Forces and potentials from energy bounds for ¹Σ⁺ and ³Σ⁺ in two electrons on three charges 1/2 (line with spacings R and 3R/2, R = 2.5 bohr)

Two electrons move in the continuum around fixed point charges: X(1), X(2) and X(3) lie on a line in that order, with spacings R and 3R/2, where R = 2.5. In atomic units Ĥ = h₁ + h₂ + 1/r₁₂, with h = −∇²/2 − (1/2)/r_X(1) − (1/2)/r_X(2) − (1/2)/r_X(3). Energies omit the Coulomb energy among the centres, (1/4)/2.5 + (1/4)/3.75 + (1/4)/6.25 ≈ 0.207. The point group is C∞v, of whose rotations about the z axis only multiples of 45° are used to sort the states. In each of the sectors ¹Σ⁺ (totally symmetric) and ³Σ⁺, the levels are E₀ ≤ E₁ ≤ …, with each multiplet counted once. What does an enclosure of E₀ prove about the exact state?

Bounds are rounded outwards (lower ones and ρ down, upper ones up), and the factor 2λ + 2c − s is rounded up. Relative widths come from the printed numbers.

Certified lower bounds on the levels of h include −0.4480 (1σ), −0.3135 (2σ), −0.1929 (3σ) and −0.1509 (4σ). Their sums bound the levels of Ĥ, as the repulsion is positive. Bazley's projection, 1/r₁₂ ≥ (Q r₁₂ Q)⁻¹ with Q spanned by the pairs of 43 orbitals, restores part of it:

sector | some low configurations without repulsion | Bazley's E₀ ≥ | Bazley's E₁ ≥
¹Σ⁺ | (1σ)² −0.8960, 1σ 2σ −0.7615, 1σ 3σ −0.6409 | −0.6056 | −0.5058
³Σ⁺ | 1σ 2σ −0.7615, 1σ 3σ −0.6409, 1σ 4σ −0.5989 | −0.5705 | −0.5020

A normalized ψ of K correlated Gaussians has λ = ⟨Ĥ⟩ and r = (Ĥ − λ)ψ. Even with half its kinetic energy, h is certified to stay above −0.62. So with T the electrons' kinetic energy and any s > 0, Ĥ + c ≥ (T + s)/2 for c = 1.24 + s/2. Given ρ ≤ E₁ and μ ≥ ⟨r|(Ĥ + c)⁻¹|r⟩, the weighted Temple inequality bounds λ − E₀ by ε = μ(ρ + c)/(ρ − λ). Where Bazley's bound on E₀ is closer, ε is the distance to that. The part χ of ψ orthogonal to the exact state lies above ρ and has ⟨χ|Ĥ − E₀|χ⟩ ≤ ε, so ‖χ‖² ≤ b = ε/(ρ − λ) and ⟨χ|T|χ⟩ ≤ τ = 2ε + (2λ + 2c − s)b. By hydrogen's inequality ⟨χ|1/r|χ⟩ ≤ ‖χ‖‖∇χ‖, its 1/r₁₂ is at most √(bτ), and its Σ1/r over both electrons twice that. For an operator A ≥ 0, √⟨A⟩ obeys the triangle inequality, so the exact mean lies between the two values (√⟨ψ|A|ψ⟩ ± √⟨χ|A|χ⟩)², once the larger is divided by 1 − b. Each step is rounded outwards, with μ covering the rounding of λ, and each ± has one more unit in its last digit for the rounding of the root before it.

¹Σ⁺ has ρ = −0.506, s = 0.2 and c = 1.34. Some smaller bases give:

K | λ | μ | ε | b | τ | √(T in ψ) ± √τ | exact T
32 | −0.60246 | 0.000718 | 0.00314 | 0.0326 | 0.0481 | 0.548 ± 0.221 | [0.10, 0.62]
64 | −0.602708 | 0.000104 | 0.000897 | 0.00928 | 0.0137 | 0.548 ± 0.119 | [0.18, 0.45]
128 | −0.6027415 | 9.38×10⁻⁶ | 0.0000809 | 0.000837 | 0.00124 | 0.5485 ± 0.0354 | [0.263, 0.342]

At K = 256 (47 s), λ = −0.60274436 and μ = 9.18×10⁻⁷. Rounding up, ε = 0.00000792, b = 0.00000792/0.09674436 = 8.19×10⁻⁵, τ = 2·0.00000792 + 1.28·8.19×10⁻⁵ = 0.000121 and √(bτ) = 9.96×10⁻⁵.

A | mean in ψ | its root ± √(bound in χ) | exact mean | relative width
T | 0.30088 | 0.5485 ± 0.0111 | [0.288, 0.314] | 8.6%
1/r₁₂ | 0.217775 | 0.46666 ± 0.00999 | [0.208, 0.228] | 9.2%
Σ1/r_X(1) | 0.75160 | 0.8669 ± 0.0143 | [0.726, 0.777] | 6.8%
Σ1/r_X(2) | 0.84757 | 0.9206 ± 0.0143 | [0.821, 0.875] | 6.4%
Σ1/r_X(3) | 0.64364 | 0.8023 ± 0.0143 | [0.620, 0.667] | 7.3%

³Σ⁺ has ρ = −0.502, s = 0.2 and c = 1.34. Some smaller bases give:

K | λ | μ | ε | b | τ | √(T in ψ) ± √τ | exact T
32 | −0.56920 | 0.000563 | 0.00130 | 0.0194 | 0.0288 | 0.602 ± 0.171 | [0.18, 0.61]
64 | −0.569406 | 7.08×10⁻⁵ | 0.000881 | 0.0131 | 0.0195 | 0.602 ± 0.141 | [0.21, 0.56]
128 | −0.5694310 | 7.19×10⁻⁶ | 0.0000894 | 0.00133 | 0.00198 | 0.6020 ± 0.0446 | [0.31, 0.42]

At K = 256 (42 s), λ = −0.56943340 and μ = 7.87×10⁻⁷. Rounding up, ε = 0.00000979, b = 0.00000979/0.06743340 = 0.000146, τ = 2·0.00000979 + 1.35·0.000146 = 0.000217 and √(bτ) = 0.000178.

A | mean in ψ | its root ± √(bound in χ) | exact mean | relative width
T | 0.36243 | 0.6020 ± 0.0149 | [0.344, 0.381] | 10%
1/r₁₂ | 0.17258 | 0.4154 ± 0.0135 | [0.161, 0.184] | 13%
Σ1/r_X(1) | 0.74659 | 0.8641 ± 0.0190 | [0.714, 0.780] | 8.8%
Σ1/r_X(2) | 0.75268 | 0.8676 ± 0.0190 | [0.720, 0.787] | 8.9%
Σ1/r_X(3) | 0.70962 | 0.8424 ± 0.0190 | [0.677, 0.743] | 9.3%

The total energy E is E₀ ∈ [λ − ε, λ] plus the centres' own [0.2066, 0.2067]. The virial theorem gives the force on a uniform stretch, −R dE/dR = E + ⟨T⟩:

state | E | E + ⟨T⟩ | dE/dR | the frame tends to
¹Σ⁺ | [−0.3962, −0.3960] | [−0.1082, −0.0820] | [0.032, 0.044] | shrink
³Σ⁺ | [−0.3629, −0.3627] | [−0.0189, 0.0183] | [−0.008, 0.008] | undecided

The exact means are ordered (with overlapping ones in braces) as follows.
T: ¹Σ⁺ < ³Σ⁺
1/r₁₂: ³Σ⁺ < ¹Σ⁺
Σ1/r_X(1): {³Σ⁺, ¹Σ⁺}
Σ1/r_X(2): ³Σ⁺ < ¹Σ⁺
Σ1/r_X(3): ¹Σ⁺ < ³Σ⁺